Is Seidl's plan optimal for four electrons with a softened Coulomb repulsion?

On a continuous line, the unit cells from x = 0 to 8 have constant densities ρ = A 0.25, B 0.4, C 0.6, D 0.75, E 0.75, F 0.6, G 0.4, H 0.25. Pairs at distance d repel with w = 1/√(d² + 4). V is the least mean repulsion of any plan, a joint distribution of the 4 positions with density ρ.

Bounds on V are rounded outwards (lower ones down, upper ones up), and percentages come from the printed numbers. Numbers after “at least” are rounded down, and those after “within” up, as is the constant κ.

With ∫xρ = 16 and ∫x²ρ ≈ 78.53, the mean d² of a pair is at most (2/3)(78.53 − 256/4) ≈ 9.69, which would need a fixed centre of mass. As w is falling and convex in d², V ≥ 1.621.

The running totals of ρ are 0.25, 0.65, 1.25, 2, 2.75, 3.35, 3.75, 4. Seidl's plan puts particles where they reach t, t + 1, t + 2 and t + 3, for t uniform in (0, 1), moving linearly through
t | positions | repulsion, at the unrounded positions
0 | 0, 2.58, 4, 5.42 | 1.807
0.25 | 1, 3, 4.33, 5.83 | 1.906
0.35 | 1.25, 3.13, 4.47, 6 | 1.921
0.65 | 2, 3.53, 4.87, 6.75 | 1.921
0.75 | 2.17, 3.67, 5, 7 | 1.906
1 | 2.58, 4, 5.42, 8 | 1.807
Integrating over t gives V ≤ 1.886361. The plan would be optimal if w were convex in d, but w is concave below d ≈ 1.41. The tangent at d = 2.55 stays under w down to 0, and using it on that stretch makes w convex and gives V ≥ 1.854495. The two differ because neighbours come within 1.34.

A plan on cell centres becomes a continuous one, with the same distances, when all particles slide together across their cells. This one gives V ≤ 1.909:
probability | cells | d | repulsion, rounded
0.15 | ACEF | 2, 4, 5, 2, 3, 1 | 0.354 + 0.224 + 0.186 + 0.354 + 0.277 + 0.447 = 1.842
0.1 | ADEF | 3, 4, 5, 1, 2, 1 | 0.277 + 0.224 + 0.186 + 0.447 + 0.354 + 0.447 = 1.935
0.4 | BDEG | 2, 3, 5, 1, 3, 2 | 0.354 + 0.277 + 0.186 + 0.447 + 0.277 + 0.354 = 1.895
0.1 | CCFF | 0, 3, 3, 3, 3, 0 | 0.500 + 0.277 + 0.277 + 0.277 + 0.277 + 0.500 = 2.108
0.1 | CDEH | 1, 2, 5, 1, 4, 3 | 0.447 + 0.354 + 0.186 + 0.447 + 0.224 + 0.277 = 1.935
0.15 | CDFH | 1, 3, 5, 2, 4, 2 | 0.447 + 0.277 + 0.186 + 0.354 + 0.224 + 0.354 = 1.842

For a lower bound, take any plan and round each coordinate up or down at random, independently and without bias, to a mesh of spacing h. That adds a variance of h²/6 on average, so if w″ ≤ κ the repulsion rises by at most κh²/6 for each pair, or κh² in all. Here w″ peaks at d² = 6, and κ = 0.0253 suffices. Whatever the plan, each cell's weight goes equally to its ends, giving node occupations m. So for any potential u on the nodes, the rounded plan costs at least the mesh bound, Σmu + min(repulsion − Σu), minimized over all their configurations. For h = 1, with an optimal u rounded:
x = 0, 1, 2, 3, 4, 5, 6, 7, 8: m = 0.125, 0.325, 0.5, 0.675, 0.75, 0.675, 0.5, 0.325, 0.125; u = 0, 0.158, 0.343, 0.51, 0.563, 0.509, 0.342, 0.157, 0
Rounded down, Σmu is 1.5549 and the minimum is 0.3215, with particles at 1, 4, 4 and 6.

Finer meshes, with upper bounds from sliding plans across cells of side h (the best of which stands for V in gap/V), give
h | nodes | mesh bound | κh², rounded up | V ≥ | V ≤ | gap/V | time
1 | 9 | 1.876 | 0.026 | 1.850 | 1.909 | 3.1% | 0.02 s
1/2 | 17 | 1.8841 | 0.0064 | 1.8777 | 1.8897 | 0.64% | 0.02 s
1/4 | 33 | 1.8850 | 0.0016 | 1.8834 | 1.8868 | 0.18% | 0.09 s
1/8 | 65 | 1.88522 | 0.00040 | 1.88482 | 1.88568 | 0.046% | 0.9 s
1/16 | 129 | 1.885314 | 0.000099 | 1.885215 | 1.885430 | 0.011% | 8 s

In the finest mesh plan, particles can coincide, and the centre of mass has variance 0.26, against 0.31 in Seidl's. A particle's mean distance to its nearest neighbour, by its cell, is (uncertified)
cell | A | B | C | D | E | F | G | H
Seidl's plan | 2.29 | 1.77 | 1.43 | 1.35 | 1.35 | 1.43 | 1.77 | 2.29
mesh plan | 2.37 | 1.90 | 1.21 | 1.25 | 1.25 | 1.21 | 1.90 | 2.37

The best of these bounds are 1.885215 ≤ V ≤ 1.885430, so Seidl's plan is too high by at least 0.049%. Changing the range in w = 1/√(d² + s), and taking the better of the mesh h = 1/8 and the bounds from Seidl's plan:
s | V ≥ | V ≤ | Seidl's plan | which is
0.25 | 2.6297 | 2.6298 | 2.6298 | optimal, as the tangent at d = 0.64 leaves w unchanged at all its distances
1 | 2.3918 | 2.3919 | 2.3919 | optimal, as the tangent at d = 1.28 leaves w unchanged at all its distances
9 | 1.50132 | 1.50171 | 1.50903 | too high by at least 0.48%
36 | 0.90049 | 0.90059 | 0.90522 | too high by at least 0.51%